Is there a complete gap above band 1 of a hexagonal lattice with plane group p6?

An atom in the infinite continuum has H = −∇² + V with

V = −1.5 [cos x + cos y + cos(x − y)] + 0.6 [cos(2x − y) + cos(x − 2y) + cos(x + y)] − 0.8 [cos(3x − y) + cos(2x − 3y) + cos(x + 2y)].

The coordinates are the phases bᵢ·r of the cell's reciprocal basis, so ∇² = ∂x² + ∂x∂y + ∂y², with energies in units of ħ²b₁²/2m. Reciprocal vectors G = (h, j) have integer entries, and |G|² = h² + hj + j². Bound Δ = min E₂(k) − max E₁(k), over the whole Brillouin zone of the primitive cell.

Bounds are rounded outwards (lower ones down, upper ones up), and squared distances are rounded up. Percentages and bounds on Δ come from the printed numbers, unless marked “before rounding” or “by slope”.

Term by term V ≥ −(1.5×3 + 0.6×3 + 0.8×3) = −8.7, and subdividing the cell proves V ≥ v = −5.11. Treated as separate oscillators (uncertified), the wells give Δ ≈ 2.4.

well at (in units of π) | per primitive cell | V | curvatures κ | quanta √(2κ) | lowest level
(0, 0) | 1 | −5.10 | 7.95, 7.95 | 3.99, 3.99 | −1.11
(0.23, 0.73) | 6 | −2.56 | 6.43, 8.25 | 3.59, 4.06 | 1.27

Symmetry and time reversal leave 1/6 of the zone, a triangle with corners Γ = (0, 0), K′ = (2/3, −1/3) and K = (1/3, 1/3), where |k|² ≤ 1/3. Plane waves up to a cutoff give upper bounds. On the rest H(k) ≥ d(G) = (|G| − |k|max)² − 5.11. If every d exceeds −0.3, subtracting Σ V|G⟩⟨G|V/(d + 0.3) over them (Schur) gives a lower matrix, whose levels below −0.3 are lower bounds at every k. Where a coarse search puts the edges, the two matrices give:

G² up to | waves | least d | E₁ at K′ | E₂ at M = (1/2, 0)
3 | 13 | (√4 − 0.577)² − 5.11 ≈ −3.1 | ≤ −1.85, no lower bound | ≤ −0.28, no lower bound
4 | 19 | (√7 − 0.577)² − 5.11 ≈ −0.8 | ≤ −2.00, no lower bound | ≤ −0.43, no lower bound
13 | 55 | (√16 − 0.577)² − 5.11 ≈ 6.6 | [−2.135, −2.124] | [−0.508, −0.495]
27 | 97 | (√28 − 0.577)² − 5.11 ≈ 17.1 | [−2.13018, −2.12994] | [−0.50223, −0.50214]

With 97 waves, the symmetry points and corners show that Δ ≤ −0.5 + 2.14 = 1.64:

k | levels for V = 0 | E₁ | E₂
Γ | 0, 1 (×6) | [−2.14, −2.13] | [−0.45, −0.44]
M = (1/2, 0) | 1/4 (×2) | [−2.14, −2.13] | [−0.51, −0.50]
K′ | 1/3 (×3) | [−2.14, −2.12] | [−0.49, −0.48]

In between, use that H(k) − |k|² is affine in k. Cut the domain into six cells and freeze the lowest state of each centre. Its energy is at least E₁ and convex in k, so the corners prove E₁ ≤ −2.09:

corners | top Ritz value there
Γ, (1/3, −1/6), (1/6, 1/6) | −2.10, −2.10, −2.10
(1/6, 1/6), (1/3, −1/6), (1/3, 1/12) | −2.11, −2.10, −2.12
(1/6, 1/6), (1/3, 1/12), K | −2.11, −2.12, −2.09
(1/3, −1/6), (1/2, 0), (1/3, 1/12) | −2.10, −2.11, −2.12
(1/3, −1/6), K′, (1/2, 0) | −2.10, −2.10, −2.10
(1/3, 1/12), (1/2, 0), K | −2.12, −2.11, −2.09

For E₂, cut the domain afresh, and in each cell add to the lower matrix a large multiple of the projector on the centre's lowest state. That has rank one, so the least eigenvalue μ is still at most E₂. For any point c, μ − |k − c|² is concave in k, so its least value at the corners bounds the whole cell. With rounded entries this gives E₂ ≥ −0.55:

corners | μ there | c | squared distance to c | least difference
Γ, (1/3, −1/6), (1/6, 1/6) | −0.48, −0.51, −0.51 | (0.23, 0) | 0.06, 0.03, 0.03 | −0.54
(1/6, 1/6), (1/3, −1/6), (1/3, 1/12) | −0.49, −0.50, −0.51 | (0.33, −0.02) | 0.04, 0.03, 0.02 | −0.53
(1/6, 1/6), (1/3, 1/12), K | −0.50, −0.50, −0.52 | (0.27, 0.27) | 0.04, 0.03, 0.02 | −0.54
(1/3, −1/6), (1/2, 0), (1/3, 1/12) | −0.50, −0.52, −0.50 | (0.44, −0.06) | 0.04, 0.02, 0.02 | −0.54
(1/3, −1/6), K′, (1/2, 0) | −0.51, −0.52, −0.52 | (0.52, −0.17) | 0.04, 0.03, 0.03 | −0.55
(1/3, 1/12), (1/2, 0), K | −0.51, −0.51, −0.52 | (0.41, 0.19) | 0.03, 0.03, 0.02 | −0.54

Conversely, E₁ ≥ −2.13018 at K and E₂ ≤ −0.50214 at M = (1/2, 0), so Δ ≤ 1.62804. The slack is the distance to that, as a share of its size. Now bisect the worst cell repeatedly, each half keeping its parent's bound if that is better. Here the corner values and distances aren't rounded. For comparison, the last column uses only that √(E + 5.11) has slope at most 1 in k, with at least as many cells.

cells | max E₁ ≤ | min E₂ ≥ | Δ ≥ | slack | time | Δ ≥, by slope
1 + 1 | −2.01 | −0.69 | 1.32 | 19% | 9 ms | −0.95
6 + 6 | −2.099 | −0.538 | 1.561 | 4.1% | 62 ms | 0.28
24 + 24 | −2.122 | −0.508 | 1.614 | 0.86% | 0.3 s | 0.95
100 + 100 | −2.1281 | −0.5023 | 1.6258 | 0.14% | 1.0 s | 1.29
400 + 100 | −2.12967 | −0.50224 | 1.62743 | 0.037% | 2.0 s | 1.46

So 1.62743 ≤ Δ ≤ 1.62804, and the gap is complete. Before rounding, the cutoff's uncertainty in the two levels behind the upper bound makes up 53% of this interval. Discarding the cells whose bounds rule them out puts the minimum within 0.15 of M = (1/2, 0), up to symmetry. The oscillator estimate is about 1.5 times the gap.

The same proof at other depths gives:

V scaled by | max E₁ | min E₂ | Δ
0.25 | [−0.13, −0.12] | [0.31, 0.32] | [0.43, 0.45]
0.5 | [−0.72, −0.71] | [0.15, 0.16] | [0.86, 0.88]
0.75 | [−1.39, −1.38] | [−0.14, −0.13] | [1.24, 1.26]
1 | [−2.13018, −2.12967] | [−0.50224, −0.50214] | [1.62743, 1.62804]